Ground state of 7 particles with the Coulomb repulsion 1/r on a ring torus

7 identical classical particles lie on the torus (ρ − 3)² + z² = 1 (ρ is the distance from the z axis). Each of the 21 pairs adds v = 1/r, with r the straight-line distance. Enclose the lowest energy E₀ over all configurations.

Bounds are rounded outwards (lower ones down, upper ones up). Gaps come from the printed bounds.

The tangent in r² at r = 6.11 gives v ≥ 0.24549 − 0.0021921r² (rounded outwards). All points lie in a ball of squared radius 16, so Σ_pairs r² ≤ 784, and E₀ ≥ 3.436. A regular 7-gon at ρ = 4 has the distances 3.471, 6.255, 7.799. Unrounded, they give v = 0.2880956, 0.1598810, 0.1282146, so E₀ ≤ 4.03334.

The best of 600 numerical descents (point group D7h), with its particles grouped by place on the meridian, and with distances and energies from the unrounded positions:
particles | ρ | z | azimuths φ (°) | nearest r | Σv within
7 | 4 | 0 | 0 51 103 154 206 257 309 | 3.471 | 4.03334
The total, verified and rounded up, gives E₀ ≤ 4.03334.

Let K(x, x′) = Σ_m K_m(s, s′) cos m(φ − φ′), s being the place on the meridian. If each K_m is a positive semidefinite form in a few functions of s, then Σ_ij K, with i = j included, is a sum of squares. Subtracting it and sharing the one-body terms among the pairs gives E₀ ≥ 21 min [v − 2K(x, x′) + W(x) + W(x′)] with W = −K(x, x)/6. With functions adapted to the trial configuration above, a semidefinite program picks K at sampled positions, and the minimum is then bounded rigorously on small cells that cover all positions. Its dual, the relaxed optimum, is a pair distribution that no configuration need have. The table gives its (uncertified) particle count and mean z. Gaps are relative to 7a|v′(a)| = 2.02, with a = 3.47 the median nearest distance.
functions for m = 0, 1, … | relaxed optimum | lower bound | gap | seconds
2 1 1 | 7 at −0.01 | 3.784 | 12% | 5.2
4 1 1 1 | 7 at ≈0 | 3.9464 | 4.3% | 5.9
4 3 3 1 1 1 | 7 at ≈0 | 4.03316 | 0.0089% | 5.4

A harmonic costs nothing on a thin ring where its own sum vanishes. On the trial's largest row, the unrounded angles give Σ_ij cos m(φ − φ′) = 0 for m = 1 to 5. Most of the best kernel's gap of 0.00018 is lost in passing from sampled positions to whole cells.

In all, 4.03316 ≤ E₀ ≤ 4.03334, a gap of 0.0089% against the tangent's 30%.